Weighted clusters for the transverse-field Ising antiferromagnet on the trillium lattice, h = 1.2

Spins 1/2 with Pauli matrices X, Y, Z sit on the infinite trillium lattice (a chiral cubic net with three triangles at each site). Its 3D cell has four sites (A1 to A4), and A2(0,0,−1) is A2 shifted by (0,0,−1) cells. Each cell's twelve bonds are equivalent, with J = 1: A1–A2, A1–A2(0,0,−1), A1–A3, A1–A3(0,1,0), A1–A4, A1–A4(1,0,0), A2–A3, A2–A3(1,0,0), A2–A4(1,0,1), A2–A4(1,−1,1), A3–A4(0,−1,0), A3–A4(0,−1,1).
H = Σ J ZᵢZⱼ − h Σ Xᵢ counts each bond once, with h = 1.2. Bound the ground-state energy per site, e.

Bounds are rounded outwards (lower ones down, upper ones up). Unless stated otherwise, gaps and percentages come from the printed numbers.

Let z be the mean of ⟨ZZ⟩ over the bonds and x that of ⟨X⟩ over the sites. Then e = 3z − 1.2 x. A site's X term anticommutes with its half of its bonds, of norm 3. Their squares add, so e ≥ −√(1.2² + 3²) ≥ −3.2311.

Any state bounds e from above. These repeat a unit along the given cell vectors, perhaps with commuting or disjoint gates on top, so that interval arithmetic can evaluate them on the infinite lattice.
optimized unit | repeated by | e ≤
16 unentangled spins | (1,0,0) (0,1,0) (0,0,4) | −1.5405
16 spins with 48 commuting gates exp(−iθSᶻSᶻ), one a bond, in local axes | (1,0,0) (0,1,0) (0,0,4) | −1.6059
one 16-site cluster | (1,0,0) (0,2,−2) (0,1,1) | −1.5728
one 16-site cluster joined by four 4-site gates | (1,0,0) (0,2,−2) (0,1,1) | −1.6085

For Anderson's cluster bound, spread one cell's total couplings, 12 for z and −4.8 for x, over the matching terms in a cluster, to make an operator W. Averaged over its symmetry copies, ⟨W⟩ = 4e in the ground state, so e ≥ λ/4 for its lowest eigenvalue λ. The weights can be tuned, and other terms added with weights that cancel over equivalent places, since neither changes that average. These are six of 50 clusters tried with tuned weights, each the best trade-off of bound and simplicity in its size range, except V, picked as a weaker contrast:
I, A1 with four of its six neighbours: A1, A2(0,0,−1), A4(1,0,0), A2, A3
II, A1 with its six neighbours: A1, A2, A3, A4, A2(0,0,−1), A3(0,1,0), A4(1,0,0)
III, A1 with its six neighbours and two further sites: A1, A2(0,0,−1), A4(1,0,0), A2, A3, A3(0,1,0), A4, A2(−1,0,−1), A3(0,0,−1)
IV, a triangle with eight of its twelve neighbours: A1, A2, A3, A1(0,−1,0), A3(0,1,0), A4, A4(0,−1,0), A2(−1,0,0), A2(0,0,−1), A4(1,0,0), A4(0,−1,1)
V, a triangle with six of its twelve neighbours and two further sites: A1, A2, A3, A1(0,−1,0), A1(0,0,1), A2(−1,0,0), A2(0,0,−1), A3(1,0,0), A3(0,1,0), A4(0,0,1), A4(1,−1,0)
VI, a triangle with eight of its twelve neighbours and one further site: A1, A2, A3, A1(0,−1,0), A3(0,1,0), A4, A4(0,−1,0), A2(−1,0,−1), A2(−1,0,0), A2(0,0,−1), A4(1,0,0), A4(0,−1,1)

The table has certified lower bounds on e, with the number of free weights in brackets. The gap is from a row's best bound to the best trial state's energy, relative to that energy's magnitude, 1.6085.
cluster | sites | bonds | equal weights | tuned weights | added pair terms | added three-site terms | gap | seconds
I | 5 | 6 | −1.8659 | −1.8168 (4) | −1.7936 (8) | −1.7918 (12) | 11% | <0.1
II | 7 | 9 | −1.8589 | −1.7766 (2) | −1.7392 (4) | −1.7359 (6) | 7.9% | 0.1
III | 9 | 12 | −2.0355 | −1.7722 (19) | −1.7305 (98) | not run | 7.6% | 5
IV | 11 | 15 | −1.8490 | −1.7518 (12) | −1.7067 (65) | not run | 6.1% | 6
V | 11 | 15 | −2.2245 | −1.8471 (4) | −1.7680 (14) | −1.7635 (46) | 9.6% | 5
VI | 12 | 17 | −1.9202 | −1.7499 (14) | −1.7059 (84) | not run | 6.1% | 18
On VI, tuned weights close 55% of the gap from −1.9202 and added pair terms 14%. The 9 sites of III beat the 11 of V by 0.033.

Number the sites of VI from 1 to 12. Each row's terms share its weight evenly.
for | terms | equal weight | mean in a ground state of that W | tuned weight
z | 1–2, 2–3 | 24/17 | −0.339 | 2.8
z | 1–3 | 12/17 | −0.232 | 1.75
z | 1–5, 3–4 | 24/17 | −0.276 | 1.44
z | 1–6, 3–7 | 24/17 | −0.302 | 1.51
z | 1–10, 3–9 | 24/17 | −0.337 | 1.3
z | 1–11, 3–12 | 24/17 | −0.337 | 1.3
z | 4–7, 5–6 | 24/17 | −0.339 | 1.01
z | 6–8, 7–8 | 24/17 | −0.795 | 0.07
z | 9–12, 10–11 | 24/17 | −0.218 | 0.82
x | 1, 3 | −0.8 | 0.590 | −3.67
x | 2 | −0.4 | 0.782 | −0.26
x | 4, 5 | −0.8 | 0.800 | −0.22
x | 6, 7 | −0.8 | 0.513 | −0.33
x | 8 | −0.4 | 0.447 | 0
x | 9, 10 | −0.8 | 0.843 | −0.16
x | 11, 12 | −0.8 | 0.843 | −0.16
Equal weights let z be −0.795 on 6–8 but −0.218 on the equivalent 9–12. Tuning gives these two terms the weights 0.035 and 0.41, and both means become −0.284 in a mixture of the tuned W's lowest states. With these rounded weights, interval Cholesky factorization proves W ≥ −6.9996, so e ≥ −1.7499.

That optimum still tells apart operators that the lattice makes equivalent. Added terms equalize the sets (a), (b) and (c) in turn, each the best of up to four tried, using 20 of the 70 further free weights.
set | added terms | mean just before its turn | weight
(a) | Y₁Y₂, Y₂Y₃ | 0.241 | 0.411
(a) | Y₁Y₃ | 0.204 | −0.005
(a) | Y₁Y₅, Y₃Y₄ | 0.173 | −0.294
(a) | Y₁Y₆, Y₃Y₇ | 0.179 | −0.238
(a) | Y₁Y₁₀, Y₃Y₉ | 0.168 | −0.039
(a) | Y₁Y₁₁, Y₃Y₁₂ | 0.168 | −0.096
(a) | Y₄Y₇, Y₅Y₆ | 0.463 | 0.167
(a) | Y₆Y₈, Y₇Y₈ | 0.137 | −0.054
(a) | Y₉Y₁₂, Y₁₀Y₁₁ | 0.518 | 0.148
(b) | Y₁Y₇, Y₃Y₆ | −0.029 | 0.012
(b) | Y₁Y₈, Y₃Y₈ | −0.0004 | 0.191
(b) | Y₁Y₉, Y₃Y₁₀ | −0.029 | 0.045
(b) | Y₂Y₅, Y₂Y₄ | −0.156 | −0.082
(b) | Y₂Y₁₁, Y₂Y₁₂ | −0.153 | −0.147
(b) | Y₄Y₁₀, Y₅Y₉ | 0.040 | 0.048
(b) | Y₄Y₁₂, Y₅Y₁₁ | −0.057 | −0.023
(b) | Y₆Y₉, Y₇Y₁₀ | 0.041 | 0.031
(b) | Y₇Y₉, Y₆Y₁₀ | −0.056 | −0.075
(c) | Y₃Y₅, Y₁Y₄ | −0.032 | 0.213
(c) | Y₂Y₉, Y₂Y₁₀ | −0.214 | −0.172
(c) | Y₆Y₇ | 0.116 | 0.036
(c) | Y₆Y₁₁, Y₇Y₁₂ | −0.153 | −0.09
(c) | Y₈Y₉, Y₈Y₁₀ | −0.008 | 0.013
The 16 earlier weights are now 3.287, 1.937, 0.984, 1.031, 1.51, 1.484, 0.754, −0.003, 1.016, −3.563, −0.356, −0.16, −0.256, −0.005, −0.245, −0.215. With this rounding, W ≥ −6.8586, so e ≥ −1.7147, a gain of 0.0352. With unrounded weights, the three steps bring 69%, 12% and 20% of the gain (101% in all, owing to rounding). The table's −1.7059 comes from a separate certificate, with all 84 free weights tuned to seven decimals.

The best lower bound is the table's entry for VI with added pair terms, whose certificate isn't printed. So −1.7059 ≤ e ≤ −1.6085, which is 0.0680 to 0.1654 below the unentangled state's −1.5405. Diagonalizing 16 sites with periods (1,0,1) (1,0,−1) (0,2,0) gives an uncertified −1.6280.
uncertified mean | optimum of cluster VI | best trial state | difference × coefficient in e
z | −0.2763 | −0.2611 | 0.0456
x | 0.7309 | 0.6877 | 0.0518
The last column adds up to 0.0974, which is cluster VI's gap.

Retuning cluster IV, without added terms, at other values of h gives these bounds, beside its uncertified means:
h | e ≥ | z | x
0.45 | −1.2423 | −0.32 | 0.60
0.7 | −1.3992 | −0.31 | 0.66
0.95 | −1.5697 | −0.30 | 0.71
1.45 | −1.9438 | −0.27 | 0.79
1.7 | −2.1441 | −0.25 | 0.82
2.2 | −2.5650 | −0.22 | 0.86
Used as a trial state at another h, the original ground state has energy e + (−x)(h − 1.2), which can't be below that row's bound. Since e ≤ −1.6085, h = 2.2 gives x ≤ (−2.5650 + 1.6085)/(−1) ≤ 0.957 and h = 0.45 gives x ≥ (−1.2423 + 1.6085)/0.75 ≥ 0.488.